The saturation field of a Heisenberg magnet on a graph of seven sites and ten bonds

Site i has spin sᵢ and spin vector Sᵢ (ħ = 1). When −BΣᵢ Sᵢᶻ is added, the fully polarized state is a ground state exactly when B ≥ B*. Enclose B* for
  (a) H = S₁·S₂ + S₂·S₃ + S₂·S₄ + S₂·S₅ + S₂·S₆ + S₂·S₇ + S₃·S₇ + S₄·S₇ + S₅·S₇ + S₆·S₇, with all spins 1/2
  (b) H = S₁·S₂ + S₂·S₃ + S₂·S₄ + S₂·S₅ + S₂·S₆ + S₂·S₇ + S₃·S₇ + S₄·S₇ + S₅·S₇ + S₆·S₇, with all spins 1
  (c) H = S₁·S₂ + S₂·S₃ + S₂·S₄ + S₂·S₅ + S₂·S₆ + S₂·S₇ + S₃·S₇ + S₄·S₇ + S₅·S₇ + S₆·S₇, with spin 1 on sites 1, 3, 4, 5, 6 and 7; 3/2 on site 2
  (d) H = 3S₁·S₂ + S₂·S₃ + S₂·S₄ + S₂·S₅ + S₂·S₆ + 2S₂·S₇ + 3S₃·S₇ + 3S₄·S₇ + 3S₅·S₇ + 3S₆·S₇, with all spins 1/2

(a) Put nᵢ = sᵢ − Sᵢᶻ ≥ 0 and let J be the couplings. Counted from the polarized state, the energy is Σ Jnᵢnⱼ + Σ (B − Σⱼ Jsⱼ)nᵢ plus the transverse exchange. With |A|² = A†A, that exchange is the cross part of W/2, where
  W = (1/6)|6S₁⁺ + S₂⁺|² + (1/5)|S₂⁺ + 5S₃⁺ + S₇⁺|² + (1/5)|S₂⁺ + 5S₄⁺ + S₇⁺|² + (1/5)|S₂⁺ + 5S₅⁺ + S₇⁺|² + (1/5)|S₂⁺ + 5S₆⁺ + S₇⁺|² + (1/30)|S₂⁺ + 6S₇⁺|².
The rest of W is Σ κᵢSᵢ⁻Sᵢ⁺, and Sᵢ⁻Sᵢ⁺ = nᵢ(2sᵢ + 1 − nᵢ) ≤ 2sᵢnᵢ. Both W and Σ Jnᵢnⱼ are nonnegative and can be dropped. So no number of flips lowers the energy once B ≥ Σⱼ Jsⱼ + κᵢsᵢ at every site:
site | Σⱼ Jsⱼ | κᵢ | field
1 | 1/2 | 6 | 7/2
2 | 3 | 1/6 + 1/5 + 1/5 + 1/5 + 1/5 + 1/30 = 1 | 7/2
3 | 1 | 5 | 7/2
4 | 1 | 5 | 7/2
5 | 1 | 5 | 7/2
6 | 1 | 5 | 7/2
7 | 5/2 | 1/5 + 1/5 + 1/5 + 1/5 + 6/5 = 2 | 7/2
So B* ≤ 7/2.

One magnon, made by Σ uᵢSᵢ⁻, lowers the energy if B < Σ Jsᵢsⱼ(uᵢ − uⱼ)²/Σ sᵢuᵢ². With u = (−1, 6, −1, −1, −1, −1, −1),
  B* ≥ [(3/2)·7²]/[3·1² + (1/2)·6²] = 7/2 = 3.5. The bounds meet, so B* = 7/2 = 3.5.

(b) Now
  W = (1/6)|6S₁⁺ + S₂⁺|² + (1/5)|S₂⁺ + 5S₃⁺ + S₇⁺|² + (1/5)|S₂⁺ + 5S₄⁺ + S₇⁺|² + (1/5)|S₂⁺ + 5S₅⁺ + S₇⁺|² + (1/5)|S₂⁺ + 5S₆⁺ + S₇⁺|² + (1/30)|S₂⁺ + 6S₇⁺|².
It is enough that B reach these fields:
site | Σⱼ Jsⱼ | κᵢ | field
1 | 1 | 6 | 7
2 | 6 | 1/6 + 1/5 + 1/5 + 1/5 + 1/5 + 1/30 = 1 | 7
3 | 2 | 5 | 7
4 | 2 | 5 | 7
5 | 2 | 5 | 7
6 | 2 | 5 | 7
7 | 5 | 1/5 + 1/5 + 1/5 + 1/5 + 6/5 = 2 | 7
So B* ≤ 7.

With u = (−1, 6, −1, −1, −1, −1, −1),
  B* ≥ [6·7²]/[6·1² + 6²] = 7. The bounds meet, so B* = 7.

(c) Now
  W = (1/6)|6S₁⁺ + S₂⁺|² + (1/5)|S₂⁺ + 5S₃⁺ + S₇⁺|² + (1/5)|S₂⁺ + 5S₄⁺ + S₇⁺|² + (1/5)|S₂⁺ + 5S₅⁺ + S₇⁺|² + (1/5)|S₂⁺ + 5S₆⁺ + S₇⁺|² + (1/30)|S₂⁺ + 6S₇⁺|².
It is enough that B reach these fields:
site | Σⱼ Jsⱼ | κᵢ | field
1 | 3/2 | 6 | 15/2
2 | 6 | 1/6 + 1/5 + 1/5 + 1/5 + 1/5 + 1/30 = 1 | 15/2
3 | 5/2 | 5 | 15/2
4 | 5/2 | 5 | 15/2
5 | 5/2 | 5 | 15/2
6 | 5/2 | 5 | 15/2
7 | 11/2 | 1/5 + 1/5 + 1/5 + 1/5 + 6/5 = 2 | 15/2
So B* ≤ 15/2.

With u = (−1, 4, −1, −1, −1, −1, −1),
  B* ≥ [9·5²]/[6·1² + (3/2)·4²] = 15/2 = 7.5. The bounds meet, so B* = 15/2 = 7.5.

(d) Now
  W = (1/14)|14S₁⁺ + 3S₂⁺|² + (1/13)|S₂⁺ + 13S₃⁺ + 3S₇⁺|² + (1/13)|S₂⁺ + 13S₄⁺ + 3S₇⁺|² + (1/13)|S₂⁺ + 13S₅⁺ + 3S₇⁺|² + (1/156)|17S₂⁺ + 39S₆⁺ + 12S₇⁺|² + (13/4)|−S₂⁺ + S₆⁺|² + (85/42)|S₂⁺|².
It is enough that B reach these fields:
site | Σⱼ Jsⱼ | κᵢ | field
1 | 3/2 | 14 | 17/2
2 | 9/2 | 9/14 + 1/13 + 1/13 + 1/13 + 289/156 + 13/4 + 85/42 = 8 | 17/2
3 | 2 | 13 | 17/2
4 | 2 | 13 | 17/2
5 | 2 | 13 | 17/2
6 | 2 | 39/4 + 13/4 = 13 | 17/2
7 | 7 | 9/13 + 9/13 + 9/13 + 12/13 = 3 | 17/2
So B* ≤ 17/2.

With u = (0, −1, −1, −1, −1, −1, 5),
  B* ≥ [(3/4)·1² + (7/2)·6²]/[(5/2)·1² + (1/2)·5²] = 8.45.

Hence 8.45 ≤ B* ≤ 8.5, a gap of 0.59% of the lower bound. Numerically (uncertified) B* ≈ 8.4728, so the upper bound has 54% of the slack.